Quantum Max Cut on a graph with 9 vertices and 14 edges

On 9 qubits, hᵢⱼ = (1 − SWAPᵢⱼ)/2 projects on a singlet. Bound the top eigenvalue λ of Σ hᵢⱼ over the 14 edges 1–2, 1–6, 2–3, 2–8, 3–4, 3–8, 3–9, 4–5, 5–6, 5–8, 6–7, 6–8, 7–8, 8–9.

Bounds are rounded outwards (lower ones down, upper ones up). Percentages come from the printed bounds, and the share of λ that the matching achieves is rounded down.

Any state's score bounds λ from below. A maximum cut, {1,3,5,7,9} | {2,4,6,8}, misses 2–8, 3–9, 6–8, and scores 11/2 as a product state. Singlets on the matching 2–8, 3–9, 4–5, 6–7 leave 1/4 on the other edges, and score 4 + 10/4 = 6.5.

From above, a star of d edges has Σh ≤ (d+1)/2, so the positive parts of 2⟨h⟩ − 1 form a fractional matching. Its dual, yᵢ + yⱼ ≥ 1 with y = 1/2 on every vertex, gives λ ≤ (14 + 4.5)/2 = 9.25.

Squares of Hermitian operators are nonnegative, and expand by h² = h and {hᵢⱼ, hᵢₖ} = (hᵢⱼ + hᵢₖ − hⱼₖ)/2. Images are under (1 4)(2 5)(3 6)(7 9).
  (3 − 2(h₁₂ + h₁₆))² = 9 − 6(h₁₂ + h₁₆) − 2h₂₆, weight 21, 2 images
  (2 − (h₁₂ + h₂₃ + h₂₈))² = 4 − 2(h₁₂ + h₂₃ + h₂₈) − 0.5(h₁₃ + h₁₈ + h₃₈), weight 60, 2 images
  (4 − 2(h₁₆ + h₅₆ + h₆₇) − h₆₈)² = 16 − 7(h₁₆ + h₅₆ + h₆₇) − 4h₆₈ − 2(h₁₅ + h₁₇ + h₅₇) − (h₁₈ + h₅₈ + h₇₈), weight 17, 2 images
  (10 − 4(h₂₈ + h₅₈ + h₇₈ + h₈₉) − (h₃₈ + h₆₈))² ≤ 100 − 36(h₂₈ + h₅₈ + h₇₈ + h₈₉) − 10.5(h₃₈ + h₆₈) − 2(h₂₃ + h₃₉ + h₅₆ + h₆₇) (non-edges dropped), weight 3
  (3 − 2(h₃₈ + h₃₉ + h₈₉))² = 9 − 6(h₃₈ + h₃₉ + h₈₉), weight 20, 2 images
The weighted sum is ≥ 0, with constant 2×21×9 + 2×60×4 + 2×17×16 + 3×100 + 2×20×9 = 2062. Dropping non-edges, each coefficient of −h should reach 245:
  1–2, 4–5: 21×6 + 60×2 = 246
  1–6, 3–4: 21×6 + 17×7 = 245
  2–3, 5–6: 60×2 + 17×7 + 3×2 = 245
  2–8, 5–8: 60×2 + 17×1 + 3×36 = 245
  3–8, 6–8: 60×0.5 + 17×4 + 3×10.5 + 20×6 = 249.5
  3–9, 6–7: 17×7 + 3×2 + 20×6 = 245
  7–8, 8–9: 17×1 + 3×36 + 20×6 = 245
So λ ≤ 2062/245 < 8.4164.

Diagonalization certifies 7.62246 ≤ λ ≤ 7.62247. Measured from the lower end, the stars are 21% off and these squares 10%. At level k of a hierarchy, a semidefinite program finds the best sum of squares of degree-k polynomials in Paulis or swaps:
  Pauli level 1 (20 moments): λ ≤ 10.5733, 39% off
  swap level 1 (218 moments): λ ≤ 7.8381, 2.8% off
  Pauli level 2 (218 moments, 0.1 s): λ ≤ 7.7033, 1.1% off
  swap level 1 plus products of two edges (635 moments, 0.5 s): λ ≤ 7.62247, <0.001% off

Uncertified ⟨h⟩ at swap level 1 (in brackets, the top eigenstate), for one edge of each symmetry class: 0.75 (0.72) on 1–2, 0.63 (0.67) on 1–6, 0.59 (0.62) on 2–3, 0.48 (0.41) on 2–8, 0.24 (0.25) on 3–8, 0.63 (0.50) on 3–9, 0.59 (0.64) on 7–8. The relaxation puts 12.124 on the 36 pairs within {1…9}, where a total spin ≥ 1/2 allows (9 − 1)(9 + 3)/8 = 12. That constraint alone gives 7.8291, closing 4% of the gap.

Total spin 9/2 scores 0. For each lower total spin S, the top eigenvalue, and its bound from swap level 1 with ⟨hS²⟩ = S(S+1)⟨h⟩ imposed:
  S = 7/2, irrep [8,1], dimension 9 − 1 = 8: x/2 ≈ 3.584, where x⁴ − 17x³ + 100x² − 238x + 189 = 0; bound 3.585
  S = 5/2, irrep [7,2], dimension 36 − 9 = 27: 5.443; bound 5.597
  S = 3/2, irrep [6,3], dimension 84 − 36 = 48: 7.041; bound 7.192
  S = 1/2, irrep [5,4], dimension 126 − 84 = 42: 7.622; bound 7.820
Only S = 1/2 has a bound reaching λ.

By the printed squares alone, the matching achieves 6.5/8.4164 ≥ 77.2% of λ.